Spin-1 Ising chain, with J₁, J₂, K₂, L, W and D

An infinite chain has spins S = 0 or ±1. The energy is the sum over i of w = J₁Sᵢ₋₁Sᵢ + J₂Sᵢ₋₂Sᵢ + K₂Sᵢ₋₂²Sᵢ² + LSᵢ₋₂Sᵢ₋₁²Sᵢ + WSᵢ₋₂Sᵢ₋₁Sᵢ + DSᵢ². Bound the least energy per site, E₀, over all sequences, for (J₁, J₂, K₂, L, W, D) = (1, 1, 2, −1, −1, −1), (−1, 4, −1, −2, −2, 2) and (4, 5, 4, 4, 3, −2).

A sequence is a walk v → v′ on 9 states, the last two symbols, and w(x) is the cost of appending x. For any function u, u(v′) − u(v) telescopes, so E₀ ≥ min [w + u(v′) − u(v)] over all steps. Any cycle's mean cost is an upper bound, and the best u reaches the minimum mean cycle.

For (1, 1, 2, −1, −1, −1), no step is cheaper than appending − to 0+, so E₀ ≥ −1 − 1 = −2. Let fₖ(v) = min [w + fₖ₋₁(v′)], with f₀ = 0, be the least cost of k steps from v.

v | w(+) | w(0) | w(−) | f₁ | f₂ | f₃ | f₄
++ | 1 | 0 | 1 | 0 | 0 | −2 | −3
+0 | 2 | 0 | 0 | 0 | −2 | −3 | −4
+− | 1 | 0 | 1 | 0 | 0 | −2 | −3
0+ | 0 | 0 | −2 | −2 | −2 | −2 | −4
00 | −1 | 0 | −1 | −1 | −3 | −4 | −4
0− | −2 | 0 | 0 | −2 | −3 | −3 | −4
−+ | 3 | 0 | −1 | −1 | −1 | −2 | −3
−0 | 0 | 0 | 2 | 0 | −2 | −3 | −4
−− | −1 | 0 | 3 | −1 | −2 | −2 | −3

Cutting the walk into free pieces of k steps gives E₀ ≥ min fₖ/k = −2, −3/2, −4/3, −1. Karp's algorithm finds the cycle (+−00−), which gives E₀ ≤ −4/5, leaving gaps of 32%, 18%, 14%, 5.3%. Gaps are relative to the full range of the energy per site, from the minimum to the maximum mean cycle, 19/5. Take u = min [fₖ + (4/5)k] over k = 0 to 4. Then no excess Δ = w + u(v′) − u(v) + 4/5 is negative:

v | u | Δ(+) | Δ(0) | Δ(−)
++ | 0 | 9/5 | 0 | 9/5
+0 | −4/5 | 12/5 | 0 | 1/5
+− | 0 | 8/5 | 0 | 7/5
0+ | −6/5 | 2 | 6/5 | 0
00 | −8/5 | 1/5 | 4/5 | 0
0− | −7/5 | 0 | 7/5 | 9/5
−+ | −1/5 | 4 | 1/5 | 0
−0 | −4/5 | 2/5 | 0 | 11/5
−− | −2/5 | 0 | 2/5 | 19/5

Δ vanishes along 0− → −+ → +− → −0 → 00 → 0−, which repeats (+−00−), so E₀ = (J₂ + K₂ + L + W + 3D − 2J₁)/5 = −4/5. No other cycle ties. A cheapest fault, …(+−00−) +00− (+−00−)…, pays 1/5 on −+ → +0. Now vary J₂ alone. As E₀ is concave, certificates at the crossings and limits (not shown) prove the whole table.

a ground state | E₀ | range
(+−) | J₂ − 1 | J₂ ≤ 0
(+−00−) | (J₂ − 5)/5 | 0 ≤ J₂ ≤ 5/4
(+0−) | (−1 − J₂)/3 | 5/4 ≤ J₂ ≤ 13/5
(+0−0+−−) | (2 − 4J₂)/7 | 13/5 ≤ J₂ ≤ 4
(++−−) | 2 − J₂ | J₂ ≥ 4

For (−1, 4, −1, −2, −2, 2), no step is cheaper than appending − to +−, so E₀ ≥ −1 − 4 − 1 + 2 − 2 + 2 = −4.

v | w(+) | w(0) | w(−) | f₁ | f₂ | f₃ | f₄
++ | 0 | 0 | 2 | 0 | −3 | −4 | −6
+0 | 5 | 0 | −3 | −3 | −3 | −6 | −6
+− | 6 | 0 | −4 | −4 | −6 | −7 | −9
0+ | 1 | 0 | 3 | 0 | −3 | −3 | −6
00 | 2 | 0 | 2 | 0 | 0 | −1 | −1
0− | 3 | 0 | 1 | 0 | −3 | −3 | −6
−+ | 0 | 0 | 2 | 0 | −3 | −4 | −6
−0 | −3 | 0 | 5 | −3 | −3 | −6 | −6
−− | −2 | 0 | 4 | −2 | −3 | −5 | −6

So E₀ ≥ min fₖ/k = −4, −3, −7/3, −9/4. Karp's algorithm finds the cycle (+0−0), which gives E₀ ≤ −3/2, leaving gaps of 45%, 27%, 15%, 14%. Gaps are relative to the full range, 11/2. Take u = min [fₖ + (3/2)k] over k = 0 to 4. Then no excess Δ = w + u(v′) − u(v) + 3/2 is negative:

v | u | Δ(+) | Δ(0) | Δ(−)
++ | 0 | 3/2 | 0 | 1/2
+0 | −3/2 | 8 | 3 | 0
+− | −3 | 21/2 | 3 | 0
0+ | 0 | 5/2 | 0 | 3/2
00 | 0 | 7/2 | 3/2 | 7/2
0− | 0 | 9/2 | 0 | 2
−+ | 0 | 3/2 | 0 | 1/2
−0 | −3/2 | 0 | 3 | 8
−− | −1/2 | 0 | 1/2 | 11/2

Δ vanishes along −0 → 0+ → +0 → 0− → −0, which repeats (+0−0), so E₀ = (K₂ + D − J₂)/2 = −3/2. No other cycle ties. A cheapest fault, …(+0−0) +−−+0−0 (+0−0)…, pays 3/2 on 0+ → +−. Now vary K₂ alone.

a ground state | E₀ | range
(+−−) | (3K₂ − 1)/3 | K₂ ≤ −4/3
(+0−0) | (K₂ − 2)/2 | −4/3 ≤ K₂ ≤ 2
(0) | 0 | K₂ ≥ 2

For (4, 5, 4, 4, 3, −2), no step is cheaper than appending − to ++, so E₀ ≥ −4 − 5 + 4 − 4 − 3 − 2 = −14.

v | w(+) | w(0) | w(−) | f₁ | f₂ | f₃ | f₄
++ | 18 | 0 | −14 | −14 | −14 | −22 | −30
+0 | 7 | 0 | −3 | −3 | −9 | −15 | −29
+− | 4 | 0 | 0 | 0 | −8 | −16 | −28
0+ | 2 | 0 | −6 | −6 | −12 | −14 | −22
00 | −2 | 0 | −2 | −2 | −8 | −14 | −28
0− | −6 | 0 | 2 | −6 | −12 | −26 | −26
−+ | −6 | 0 | 10 | −6 | −20 | −20 | −28
−0 | −3 | 0 | 7 | −3 | −9 | −15 | −19
−− | −8 | 0 | 12 | −8 | −14 | −28 | −28

So E₀ ≥ min fₖ/k = −14, −10, −28/3, −15/2. Karp's algorithm finds the cycle (++−−), which gives E₀ ≤ −7, leaving gaps of 28%, 12%, 9.3%, 2.0%. Gaps are relative to the full range, 25. Take u = min [fₖ + 7k] over k = 0 to 4. Then no excess Δ = w + u(v′) − u(v) + 7 is negative:

v | u | Δ(+) | Δ(0) | Δ(−)
++ | −7 | 25 | 13 | 0
+0 | −1 | 15 | 8 | 0
+− | 0 | 5 | 7 | 0
0+ | 0 | 2 | 6 | 1
00 | 0 | 5 | 7 | 0
0− | −5 | 0 | 12 | 7
−+ | −6 | 0 | 12 | 23
−0 | 0 | 4 | 7 | 9
−− | −7 | 0 | 14 | 19

Δ vanishes along −− → −+ → ++ → +− → −−, which repeats (++−−), so E₀ = K₂ + D − J₂ − L = −7. No other cycle ties. A cheapest fault, …(++−−) ++−++−− (++−−)…, pays 5 on +− → −+. Now vary L alone.

a ground state | E₀ | range
(+−) | 3 + L | L ≤ −6
(+0−) | −3 | −6 ≤ L ≤ −3
(++−) | (−12 − L)/3 | −3 ≤ L ≤ 3/2
(++−−) | −3 − L | L ≥ 3/2